15 repelling beads joined by 14 springs into a star with arms of 1, 2, 2, 3, 3 and 3 springs

Classical beads a to o move in three dimensions. Each of the springs ab, bc, cd, de, df, dh, dj, dm, fg, hi, jk, kl, mn, no has the energy r²/2, and each of the 105 pairs of beads adds 1/r, r being their distance. Springs can cross. Enclose the lowest energy E₀.

Bounds are rounded outwards (lower ones down, upper ones up), the best c down, and energies in other dimensions up. Unless stated otherwise, gaps come from the printed bounds, and shares of the gap are rounded so that they add up.

For any w > 0, 1/r ≥ m(w) − wr²/2 with m = (3/2)w^(1/3), and equality at w = 1/r³. Giving each pair a weight w leaves Σ m(w) plus a quadratic form in the positions, with the matrix Ω = L − L(w), where L is the springs' graph Laplacian and L(w) that of the weights. So Ω ⪰ 0 proves E₀ ≥ Σ m(w).

Equal weights. The degrees are 1, 2, 2, 6, 1, 2, 1, 2, 1, 2, 2, 1, 2, 2, 1, and det(λ − L) = λ(λ² − 3λ + 1)(λ³ − 5λ² + 6λ − 1)²(λ⁶ − 15λ⁵ + 78λ⁴ − 183λ³ + 202λ² − 97λ + 15). Its lowest nonzero root, 0.1981, must cover the eigenvalue 15w of L(w), so w = 0.0132 (rounded down) and E₀ ≥ 37.22.

Paths. There are 14, 23, 28, 25, 12, 3 pairs at graph distances D = 1, 2, 3, 4, 5, 6. Try w = c/D³. By Cauchy–Schwarz a pair's r² is at most D times the sum of r² along a shortest path, so it loads each spring there by c/D², shared equally among such paths. The loads, divided by c, are
cd dj dm: 1 + 6/4 + 10/9 + 11/16 + 6/25 + 2/36 = 4.5942
df dh: 1 + 6/4 + 9/9 + 7/16 + 3/25 = 4.0575
bc jk mn: 1 + 2/4 + 6/9 + 9/16 + 6/25 + 2/36 = 3.0247
de: 1 + 5/4 + 5/9 + 3/16 = 2.9931
fg hi: 1 + 1/4 + 5/9 + 4/16 + 3/25 = 2.1756
ab kl no: 1 + 1/4 + 1/9 + 5/16 + 4/25 + 2/36 = 1.8892
Loads up to 1 keep Ω ⪰ 0, so c ≈ 0.2177. The unrounded c gives m ≈ 0.9023, 0.4512, 0.3008, 0.2256, 0.1805, 0.1504 and E₀ ≥ 39.68. Testing Ω directly allows c = 0.3339, for 45.77.

Free weights. E is convex in the Gram matrix of the beads, so its minimum in 14 dimensions is easy to find, and its unrounded distances give the best w, here rounded down.
pairs | D | r | w | m | r in 3D
ab kl no | 1 | 1.192 | 0.59 | 1.2581 | 1.19
bc jk mn | 1 | 1.472 | 0.313 | 1.0184 | 1.48
cd dj dm | 1 | 1.878 | 0.15 | 0.7970 | 1.86–1.92
de | 1 | 1.352 | 0.404 | 1.1089 | 1.32
df dh | 1 | 1.718 | 0.197 | 0.8728 | 1.71
fg hi | 1 | 1.256 | 0.505 | 1.1945 | 1.26
ac jl mo | 2 | 2.664 | 0.0529 | 0.5631 | 2.67–2.68
bd dk dn | 2 | 3.350 | 0.0266 | 0.4478 | 3.34–3.41
ce ej em | 2 | 2.411 | 0.0713 | 0.6220 | 2.08–3.18
cf ch fj fm hj hm | 2 | 2.796 | 0.0457 | 0.5363 | 2.55–2.57
cj cm jm | 2 | 3.023 | 0.0362 | 0.4962 | 2.96–3.75
dg di | 2 | 2.973 | 0.038 | 0.5043 | 2.97
ef eh | 2 | 2.350 | 0.0771 | 0.6384 | 2.15
fh | 2 | 2.639 | 0.0544 | 0.5684 | 3.43
ad dl do | 3 | 4.541 | 0.0106 | 0.3295 | 4.53–4.60
be ek en | 3 | 3.711 | 0.0195 | 0.4037 | 3.34–4.66
bf bh fk fn hk hn | 3 | 4.066 | 0.0148 | 0.3683 | 3.78–3.81
bj bm ck cn jn km | 3 | 4.304 | 0.0125 | 0.3481 | 4.21–5.20
cg ci gj gm ij im | 3 | 3.836 | 0.0177 | 0.3909 | 3.53–3.55
eg ei | 3 | 3.446 | 0.0244 | 0.4351 | 3.22
fi gh | 3 | 3.687 | 0.0199 | 0.4065 | 4.69
ae el eo | 4 | 4.835 | 0.00884 | 0.3102 | 4.46–5.85
af ah fl fo hl ho | 4 | 5.172 | 0.00722 | 0.2899 | 4.87–4.90
aj am cl co jo lm | 4 | 5.414 | 0.0063 | 0.2770 | 5.30–6.37
bg bi gk gn ik in | 4 | 4.919 | 0.0084 | 0.3049 | 4.51–4.54
bk bn kn | 4 | 5.411 | 0.00631 | 0.2772 | 5.32–6.61
gi | 4 | 4.553 | 0.0105 | 0.3285 | 5.95
ag ai gl go il io | 5 | 5.919 | 0.00482 | 0.2534 | 5.46–5.49
ak an bl bo ko ln | 5 | 6.418 | 0.00378 | 0.2337 | 6.29–7.77
al ao lo | 6 | 7.350 | 0.00251 | 0.2039 | 7.22–8.91
Ω has the diagonal 0.288, 0.959, 1.176, 4.564, 0.094, 0.943, 0.309, 0.943, 0.309, 1.176, 0.959, 0.288, 1.176, 0.959, 0.288, and exact elimination finds only the positive pivots 0.288, 0.376, 0.172, 0.984, 0.003, 0.715, 0.001, 0.671, 0.001, 0.656, 0.455, 0.0008, 0.173, 0.01. So E₀ ≥ 48.30. Weights of 14 digits (0.02 s) give 48.33, and with the best of 150 descents in 3D,
48.33 ≤ E₀ ≤ 48.79.

Relative to the upper bound, the gap is 24% with equal weights, 19% with paths, 6.2% with the best c and 0.94% with free weights. The relaxed optimum spans 5 dimensions (numerically), with Σx² = 46.2, 46.2, 20.9, 13.8, 2.64 along its principal axes. The trial has Σx² = 68.6, 40.5, 23.6. Of the gap, from unrounded values, 0.5% is the quadratic form Ω, and the tangents lose 99.5%, led by the rows of ce (17.7%), fi (11.4%) and fh (9.6%). The best energies found in 1D (76.73) and in 2D (49.92) obey the same bound.